A ground-state bootstrap for a spin-½ chain with XXX, XXZ, ZXX, YZY and X terms

Each site n ∈ ℤ has a spin ½, with Pauli matrices Xₙ, Yₙ, Zₙ, and

H = Σₙ [XₙXₙ₊₁Xₙ₊₂ − 0.5 (XₙXₙ₊₁Zₙ₊₂ + ZₙXₙ₊₁Xₙ₊₂ + Xₙ) − YₙZₙ₊₁Yₙ₊₂].

Without a trial state, bound ⟨Xₙ⟩ and the energy per site, e, in every translation-invariant ground state.

Bounds are rounded outwards (lower ones down, upper ones up). Widths and percentages come from the printed bounds.

A ground state is stationary and no local operator A can lower its energy, so ⟨[H, A]⟩ = 0 and ⟨A†[H, A]⟩ ≥ 0. Here

[H, Xₙ] = 2i(−0.5Xₙ₋₂Xₙ₋₁Yₙ + Yₙ₋₂Zₙ₋₁Zₙ − Yₙ₋₁YₙYₙ₊₁ − 0.5YₙXₙ₊₁Xₙ₊₂ + ZₙZₙ₊₁Yₙ₊₂),
[H, Yₙ] = 2i(−0.5Zₙ + 0.5Xₙ₋₂Xₙ₋₁Xₙ + Xₙ₋₂Xₙ₋₁Zₙ − 0.5Zₙ₋₂Xₙ₋₁Zₙ + Xₙ₋₁ZₙXₙ₊₁ − 0.5Xₙ₋₁ZₙZₙ₊₁ + Yₙ₋₁XₙYₙ₊₁ − 0.5Zₙ₋₁ZₙXₙ₊₁ + 0.5XₙXₙ₊₁Xₙ₊₂ + ZₙXₙ₊₁Xₙ₊₂ − 0.5ZₙXₙ₊₁Zₙ₊₂),
[H, Zₙ] = 2i(0.5Yₙ − Xₙ₋₂Xₙ₋₁Yₙ − Yₙ₋₂Zₙ₋₁Xₙ + 0.5Zₙ₋₂Xₙ₋₁Yₙ − Xₙ₋₁YₙXₙ₊₁ + 0.5Xₙ₋₁YₙZₙ₊₁ + 0.5Zₙ₋₁YₙXₙ₊₁ − XₙZₙ₊₁Yₙ₊₂ − YₙXₙ₊₁Xₙ₊₂ + 0.5YₙXₙ₊₁Zₙ₊₂).

A semidefinite program over locally translation-invariant density matrices on four spins gives only ⟨Xₙ⟩ ≥ −1. Each line adds one equation, or the real part of one inequality, rescaled and with its strings translated to the origin. It was picked for its gain and brevity, from up to 12 violated ones tried at that step. Its value at the previous optimum and the program's new bound follow. Any last steps that gained almost nothing are left out.
- A = Y₁: ⟨Z₁ − 2X₁X₂X₃ − 2X₁X₂Z₃ − 2X₁Z₂X₃ + X₁Z₂Z₃ − 2Y₁X₂Y₃ − 2Z₁X₂X₃ + 2Z₁X₂Z₃ + Z₁Z₂X₃⟩ = 0 (was 2.00), and now ⟨Xₙ⟩ ≥ −0.959.
- A = Y₁Z₂: ⟨X₁Z₂ − Y₁Y₂ + Z₁Z₂ − X₁X₂X₃Z₄ − 2X₁X₂Z₃Z₄ + 2Y₁X₂Z₃Y₄ + 2Y₁Y₂X₃X₄ − Y₁Y₂X₃Z₄ + Z₁X₂Z₃Z₄⟩ = 0 (was −0.14), and now ⟨Xₙ⟩ ≥ −0.956.

Starting afresh from ⟨Xₙ⟩ ≤ 1:
- A = Z₂ + iX₁Y₂: ⟨2X₁ − 2Z₁ + 6X₁X₂X₃ − 3X₁X₂Z₃ − 2Y₁Y₂Z₃ − 4Y₁Z₂Y₃ − 2Z₁X₂X₃ + 2X₁X₃X₄ − X₁X₃Z₄⟩ ≤ 0 (was 10.00), and now ⟨Xₙ⟩ ≤ 0.783.
- A = Y₁: ⟨Z₁ − 2X₁X₂X₃ − 2X₁X₂Z₃ − 2X₁Z₂X₃ + X₁Z₂Z₃ − 2Y₁X₂Y₃ − 2Z₁X₂X₃ + 2Z₁X₂Z₃ + Z₁Z₂X₃⟩ = 0 (was −2.80), and now ⟨Xₙ⟩ ≤ 0.701.
- A = Z₁Y₂: ⟨Y₁Y₂ − Z₁X₂ − Z₁Z₂ − 2X₁X₂Y₃Y₄ − 2Y₁Z₂X₃Y₄ + Z₁X₂X₃X₄ + Z₁X₂Y₃Y₄ + 2Z₁Z₂X₃X₄ − Z₁Z₂X₃Z₄⟩ = 0 (was −0.38), and now ⟨Xₙ⟩ ≤ 0.695.
- A = Y₁ − Y₂: ⟨X₁ − 6X₁X₂X₃ + 3X₁X₂Z₃ − 2X₁Z₂X₃ − 2X₁Z₂Z₃ + 2Y₁Z₂Y₃ + 3Z₁X₂X₃ − 2Z₁Z₂X₃ + 2Z₁Z₂Z₃⟩ ≥ 0 (was −0.33), and now ⟨Xₙ⟩ ≤ 0.692.

Starting afresh from e ≤ 1.654:
- A = 3X₁Z₂ − Z₁Z₂: ⟨11X₁ + 3Z₁ − 58X₁X₂X₃ + 23X₁X₂Z₃ + 6X₁Z₂X₃ + 3X₁Z₂Z₃ − 6Y₁X₂Y₃ + 62Y₁Z₂Y₃ + 17Z₁X₂X₃ − 3Z₁Z₂X₃⟩ ≥ 0 (was −90.51), and now e ≤ 0.408.
- A = 2Y₁ + iZ₁X₂: ⟨17X₁ − 8Z₁ − 30X₁X₂X₃ + 13X₁X₂Z₃ − 8Y₁Y₂Z₃ + 14Y₁Z₂Y₃ + 15Z₁X₂X₃ + 8X₁X₂X₄ − 4Z₁X₂X₄⟩ ≥ 0 (was −15.71), and now e ≤ 0.262.
- A = X₁ − 3X₁X₂: ⟨6Z₁X₃ − 19X₁X₂Z₃ − 42Y₁Z₂Y₃ − 19Z₁X₂X₃ + 6X₁X₂Z₃X₄ + 12Y₁Z₂Y₃X₄⟩ ≤ 0 (was 20.16), and now e ≤ 0.218.

The state may be averaged over complex conjugation and over the Pauli strings that commute with H, which settles many equations. With the remaining ones that fit the window (for single strings A within it), and the inequalities of all A on k adjacent spins, the bounds are as follows. Widths are those of e, relative to the estimate |e| ≈ 1.44648 from the trial state below.

spins | k | equations | ⟨Xₙ⟩ | e | width / |e| | time
3 | 1 | 1 | −0.959 to 0.711 | −1.716 to 0.194 | 132% | 0.04 s
4 | 2 | 5 | −0.951 to 0.663 | −1.653 to −0.096 | 108% | 0.1 s
5 | 3 | 22 | −0.748 to 0.517 | −1.6009 to −0.485 | 77% | 2 s
6 | 3 | 92 | −0.668 to 0.501 | −1.598 to −0.491 | 77% | 27 s

A matrix-product state of bond dimension 32 has ⟨Xₙ⟩ = 0.2932 and proves e ≤ −1.44648. On five spins:

conditions | ⟨Xₙ⟩
equations only | −0.799 to 0.799
equations, k = 1 | −0.799 to 0.640
equations, k = 2 | −0.794 to 0.602
equations, k = 3 | −0.748 to 0.517
e ≤ −1.44648 only | −0.140 to 0.414
equations, k = 3, e ≤ −1.44648 | −0.025 to 0.336

The interval from commutators, of width 1.265, is 2.3 times wider than the one from the trial energy, of width 0.554. On five spins positivity alone gives e ≥ −1.6077, and commutators raise that to −1.6009, closing about 4% of its gap to −1.44648. Without a trial state, the best bounds are −0.668 ≤ ⟨Xₙ⟩ ≤ 0.501 and −1.598 ≤ e ≤ −0.491. They come from the first table's row for six spins. The programs' certificates are not printed.